A lower bound worked in full for difluorodiazirine (CF₂N₂) with C–F1 at 2.3 Å, (4e, 4o)

The model geometry is C2v, with these bond lengths in Å: each C–F 1.33; each C–N 1.41; N1–N2 1.24. Angle: F1–C–N1 121°. Dihedral: F1–C–N1–N2 about 107°. From there C–F1 is set to 2.3 Å, the pieces moving rigidly. H is the Coulomb Hamiltonian of 4 electrons in the 4 natural orbitals of a ¹A′ CASSCF/cc-pVDZ solution, with 17 inner orbitals (12 a′, 5 a″) kept full.

Orbitals (Cs labels; main atomic weights):
1 (a′): mixed; N 2p 89%
2 (a′): σ(C–F1); F1 2p 60%, C 2p 23%
3 (a′): σ*(C–F1); F1 2p 40%, C 2p 32%
4 (a″): mixed; N 2p 100%

With E_pq = Σ_σ a†_pσ a_qσ, and leaving out the constant energy of the nuclei and inner orbitals, H = Σ h_pq E_pq + ½ Σ (pq|rs)(E_pq E_rs − δ_qr E_ps). The integrals below, rounded to whole millihartrees (mEh), define this finite model, whose lower bounds say nothing about the continuum. Those not related to them by permutation symmetry are zero.
h₁₁ = −1633, h₂₂ = −1512, h₃₃ = −1377, h₄₄ = −1248, h₁₂ = 38, h₁₃ = 33, h₂₃ = 16
(11|11) = 524, (22|22) = 544, (33|33) = 547, (44|44) = 598, (11|22) = 240, (11|33) = 270, (11|44) = 544, (22|33) = 534, (22|44) = 228, (33|44) = 255
(12|12) = 12, (13|13) = 16, (14|14) = 168, (23|23) = 249, (24|24) = 6, (34|34) = 7
(11|12) = 28, (11|13) = 25, (11|23) = 81, (12|13) = 14, (12|22) = −30, (12|23) = −9, (12|33) = −33, (12|44) = 37, (13|22) = −28, (13|23) = −19, (13|33) = −35, (13|44) = 35, (14|24) = 28, (14|34) = 29, (22|23) = −116, (23|33) = −65, (23|44) = 75, (24|34) = 6

Enclose its lowest singlet energy E by a trial state and a certificate short enough to check.

Energy bounds are rounded outwards (lower ones down, upper ones up), and floors on eigenvalues and the certificate's constant are rounded down. Gaps come from the printed energies.

The determinant Φ with occupations |2200⟩ has E₀ = 2h₁₁ + 2h₂₂ + (11|11) + (22|22) + 4(11|22) − 2(12|12) = −4286. These orthogonal functions have its spin:
E₃₂²Φ/2, with coupling to Φ (23|23) = 249, lies −2h₂₂ + 2h₃₃ − (22|22) + (33|33) − 4(11|22) + 4(11|33) + 2(12|12) − 2(13|13) = 385 above it
E₄₁²Φ/2, with coupling to Φ (14|14) = 168, lies −2h₁₁ + 2h₄₄ − (11|11) + (44|44) − 4(11|22) + 4(22|44) + 2(12|12) − 2(24|24) = 808 above it
E₃₁²E₄₂²Φ/4, with coupling to Φ 0
E₄₁E₄₂Φ, with squared norm 2 and coupling to Φ 2(14|24) = 56
On Φ and these, H − E₀ has the lower triangle [0; 249, 385; 168, 0, 808; 0, 168, 249, 1187; 56, 0, −108, 38, 1730]. The coefficients 1, −0.49, −0.2, 0.1, −0.04 give E ≤ −4286 − 204.7595/1.2933 ≤ −4444.32. Full CI, which is numerically exact, gives E ≤ −4446.010, so the correlation energy E₀ − E is 160.010 mEh.

On 4 electrons, H is a sum over pairs of K = (h + h′)/3 + v, where h and h′ act on the pair's two electrons and v is their repulsion. A singlet has on average 3 singlet and 3 triplet pairs. Each costs at least K's lowest eigenvalue for its spin (the D condition). The normalized pair 11 has 2×(−1633)/3 + 524 = −564.7, and 12 has (−1633 − 1512)/3 + 240 ± 12. Here are K's blocks, as rounded lower triangles, each with a floor on its eigenvalues that was proved by exact elimination.
Singlet 11, 12, 13, 22, 23, 33, 44: [−564.7; 57.5, −796.3; 50.9, 100.3, −717.3; 12.0, −24.5, −12.7, −464.0; 19.8, −26.0, −39.3, −156.5, −180.0; 16.0, −26.9, −33.9, 249.0, −84.4, −371.0; 168.0, 39.6, 41.0, 6.0, 8.5, 7.0, −234.0] ≥ −866.7
Singlet 14, 24, 34: [−248.3; 77.7, −686.0; 75.0, 86.3, −613.0] ≥ −744.5
Triplet 12, 13, 23: [−820.3; 72.3, −749.3; 8.0, −1.3, −678.0] ≥ −865.8
Triplet 14, 24, 34: [−584.3; 21.7, −698.0; 17.0, 74.3, −627.0] ≥ −745.5
So E ≥ −3×866.7 − 3×865.8 = −5197.5, a gap of 470% of the correlation energy.

Holes give the Q condition. The full shell has the Fock elements F₁₁ = −1633 + 524 + 2×240 − 12 + 2×270 − 16 + 2×544 − 168 = 803, F₂₂ = −1512 + 544 + 2×240 − 12 + 2×534 − 249 + 2×228 − 6 = 769, F₃₃ = −1377 + 547 + 2×270 − 16 + 2×534 − 249 + 2×255 − 7 = 1016, F₄₄ = −1248 + 598 + 2×544 − 168 + 2×228 − 6 + 2×255 − 7 = 1223, F₁₂ = 35, F₁₃ = 17 and F₂₃ = 127, and the energy tr(h + F) = −1959. Its 4 holes have −F for h and the same repulsion, and form 3 singlet and 3 triplet pairs.
Singlet 11, 12, 13, 22, 23, 33, 44: [−11.3; 23.1, −272.0; 27.3, 52.7, −320.3; 12.0, −58.9, −12.7, 31.3; 19.8, −42.7, −63.7, −223.9, 188.0; 16.0, −26.9, −57.5, 249.0, −151.8, −130.3; 168.0, 39.6, 41.0, 6.0, 8.5, 7.0, −217.3] ≥ −383.0
Singlet 14, 24, 34: [36.7; 53.3, −430.0; 58.3, 38.7, −484.3] ≥ −506.0
Triplet 12, 13, 23: [−296.0; 24.7, −352.3; 24.7, −25.7, −310.0] ≥ −378.0
Triplet 14, 24, 34: [−299.3; −2.7, −442.0; 0.3, 26.7, −498.3] ≥ −509.0
So E ≥ −1959 − 3×506.0 − 3×509.0 = −5004.0, a gap of 349%.

Subtracting squares first does better. Let γ_pq = ⟨E_pq⟩ and Γ_pq,rs = Σ_στ ⟨a†_pσ a†_qτ a_sτ a_rσ⟩ = Γ_qp,sr = Γ_rs,pq in a real state, so that ⟨H⟩ = Σ h_pq γ_pq + ½ Σ (pr|qs) Γ_pq,rs. ‖B‖² is ⟨B†B⟩ summed over any spin components, P†_pq = a†_p↑a†_q↓ + a†_q↑a†_p↓ (one term if p = q), and σ_pq = a†_p σ a_q with Pauli's matrices.
s₁ = ‖P†₂₂ − 0.56P†₂₃ + 0.47P†₃₃‖² = 1.8481 − 1.3136γ₂₂ − 0.5345γ₃₃ + 1.6464γ₂₃ + 0.5Γ₂₂,₂₂ + 0.3136Γ₂₃,₂₃ + 0.3136Γ₂₃,₃₂ + 0.11045Γ₃₃,₃₃ − 1.12Γ₂₂,₂₃ + 0.47Γ₂₂,₃₃ − 0.5264Γ₂₃,₃₃
s₂ = ‖P†₁₁ + 0.23P†₄₄ + 0.1P†₁₂ + 0.05P†₁₃‖² = 1.0779 − 1.0125γ₁₁ − 0.01γ₂₂ − 0.0025γ₃₃ − 0.0529γ₄₄ − 0.2γ₁₂ − 0.1γ₁₃ − 0.01γ₂₃ + 0.5Γ₁₁,₁₁ + 0.01Γ₁₂,₁₂ + 0.01Γ₁₂,₂₁ + 0.0025Γ₁₃,₁₃ + 0.0025Γ₁₃,₃₁ + 0.02645Γ₄₄,₄₄ + 0.2Γ₁₁,₁₂ + 0.1Γ₁₁,₁₃ + 0.23Γ₁₁,₄₄ + 0.01Γ₁₂,₁₃ + 0.01Γ₁₂,₃₁ + 0.046Γ₁₂,₄₄ + 0.023Γ₁₃,₄₄
s₃ = ‖σ₁₁‖² = 3γ₁₁ − 3Γ₁₁,₁₁
s₄ = ‖−0.5E₁₁ − 0.45E₄₄ − 0.14E₁₃ + 1‖² = 1 − 0.75γ₁₁ + 0.0196γ₃₃ − 0.6975γ₄₄ − 0.14γ₁₃ + 0.25Γ₁₁,₁₁ + 0.0196Γ₁₃,₃₁ + 0.45Γ₁₄,₁₄ + 0.2025Γ₄₄,₄₄ + 0.14Γ₁₁,₁₃ + 0.126Γ₁₄,₃₄
s₅ = ‖P†₂₃ − 0.46P†₁₃ − 0.39P†₁₂‖² = 2.7274 − 0.3637γ₁₁ − 1.1521γ₂₂ − 1.2116γ₃₃ + 0.92γ₁₂ + 0.78γ₁₃ − 0.3588γ₂₃ + 0.1521Γ₁₂,₁₂ + 0.1521Γ₁₂,₂₁ + 0.2116Γ₁₃,₁₃ + 0.2116Γ₁₃,₃₁ + Γ₂₃,₂₃ + Γ₂₃,₃₂ + 0.3588Γ₁₂,₁₃ − 0.78Γ₁₂,₂₃ + 0.3588Γ₁₂,₃₁ − 0.78Γ₁₂,₃₂ − 0.92Γ₁₃,₂₃ − 0.92Γ₁₃,₃₂
s₆ = ‖P†₁₁ + 0.51P†₂₂‖² = 1.2601 − γ₁₁ − 0.2601γ₂₂ + 0.5Γ₁₁,₁₁ + 0.13005Γ₂₂,₂₂ + 0.51Γ₁₁,₂₂

In ⟨H⟩ − 276.5s₁ − 451s₂ − 49.4s₃ − 212s₄ − 49.5s₅ − 4.7s₆, these coefficients change:
constant: −1.8481×276.5 − 1.0779×451 − 212 − 2.7274×49.5 − 1.2601×4.7 ≥ −1350.07
γ₁₁: −1633 + 1.0125×451 − 3×49.4 + 0.75×212 + 0.3637×49.5 + 4.7 ≈ −1142.86
γ₂₂: −1512 + 1.3136×276.5 + 0.01×451 + 1.1521×49.5 + 0.2601×4.7 ≈ −1086.03
γ₃₃: −1377 + 0.5345×276.5 + 0.0025×451 − 0.0196×212 + 1.2116×49.5 ≈ −1172.26
γ₄₄: −1248 + 0.0529×451 + 0.6975×212 ≈ −1076.27
γ₁₂: 76 + 0.2×451 − 0.92×49.5 = 120.66
γ₁₃: 66 + 0.1×451 + 0.14×212 − 0.78×49.5 = 102.17
γ₂₃: 32 − 1.6464×276.5 + 0.01×451 + 0.3588×49.5 ≈ −400.96
Γ₁₁,₁₁: 262 − 0.5×451 + 3×49.4 − 0.25×212 − 0.5×4.7 = 129.35
Γ₁₂,₁₂: 240 − 0.01×451 − 0.1521×49.5 ≈ 227.96
Γ₁₂,₂₁: 12 − 0.01×451 − 0.1521×49.5 ≈ −0.04
Γ₁₃,₁₃: 270 − 0.0025×451 − 0.2116×49.5 ≈ 258.4
Γ₁₃,₃₁: 16 − 0.0025×451 − 0.0196×212 − 0.2116×49.5 ≈ 0.24
Γ₁₄,₁₄: 544 − 0.45×212 = 448.6
Γ₂₂,₂₂: 272 − 0.5×276.5 − 0.13005×4.7 ≈ 133.14
Γ₂₃,₂₃: 534 − 0.3136×276.5 − 49.5 ≈ 397.79
Γ₂₃,₃₂: 249 − 0.3136×276.5 − 49.5 ≈ 112.79
Γ₃₃,₃₃: 273.5 − 0.11045×276.5 ≈ 242.96
Γ₄₄,₄₄: 299 − 0.02645×451 − 0.2025×212 ≈ 244.14
Γ₁₁,₁₂: 56 − 0.2×451 = −34.2
Γ₁₁,₁₃: 50 − 0.1×451 − 0.14×212 = −24.78
Γ₁₁,₂₂: 12 − 0.51×4.7 ≈ 9.6
Γ₁₁,₄₄: 168 − 0.23×451 = 64.27
Γ₁₂,₁₃: 162 − 0.01×451 − 0.3588×49.5 ≈ 139.73
Γ₁₂,₂₃: −18 + 0.78×49.5 = 20.61
Γ₁₂,₃₁: 28 − 0.01×451 − 0.3588×49.5 ≈ 5.73
Γ₁₂,₃₂: −56 + 0.78×49.5 = −17.39
Γ₁₂,₄₄: 56 − 0.046×451 ≈ 35.25
Γ₁₃,₂₃: −66 + 0.92×49.5 = −20.46
Γ₁₃,₃₂: −38 + 0.92×49.5 = 7.54
Γ₁₃,₄₄: 58 − 0.023×451 ≈ 47.63
Γ₁₄,₃₄: 70 − 0.126×212 ≈ 43.29
Γ₂₂,₂₃: −232 + 1.12×276.5 = 77.68
Γ₂₂,₃₃: 249 − 0.47×276.5 ≈ 119.05
Γ₂₃,₃₃: −130 + 0.5264×276.5 ≈ 15.55
Sharing each, unrounded, among its equal moments gives new integrals, and a new K.
Singlet 11, 12, 13, 22, 23, 33, 44: [−503.21; 4.26, −515.04; 6.56, 5.90, −513.07; 9.60, −13.99, −12.73, −457.74; 19.80, 18.64, 13.65, −39.58, −242.18; 16.00, −26.87, −25.42, 119.05, −83.51, −295.59; 64.27, 24.93, 33.68, 6.00, 8.49, 7.00, −229.23] ≥ −520.92
Singlet 14, 24, 34: [−123.11; 85.11, −486.77; 67.67, 14.17, −487.51] ≥ −505.82
Triplet 12, 13, 23: [−514.96; 0.17, −513.55; 1.97, 6.11, −467.76] ≥ −515.06
Triplet 14, 24, 34: [−459.11; 29.11, −498.77; 9.67, 2.17, −501.51] ≥ −514.73
So E ≥ −1350.07 − 3×520.92 − 3×515.06 = −4458.01, a gap of 7.5%, and with the short trial state −4458.01 ≤ E ≤ −4444.32.

What each square buys, with the weights optimized afresh each time:
square | E ≥ with those up to it | E ≥ with all but it
s₁ | −4747 | −4770
s₂ | −4679 | −4619.7
s₃ | −4535.4 | −4672
s₄ | −4505.0 | −4529.0
s₅ | −4462.2 | −4505.0
s₆ | −4457.9 | −4462.2

A semidefinite program over all squares of aa, a†a† and a†a (DQG) certifies −4446.475 (a gap of 0.29%, in 0.04 s). Adding T1 and T2′, the sums of two squares of cubic operators whose three-electron terms cancel, gives −4446.011 (exact but for rounding).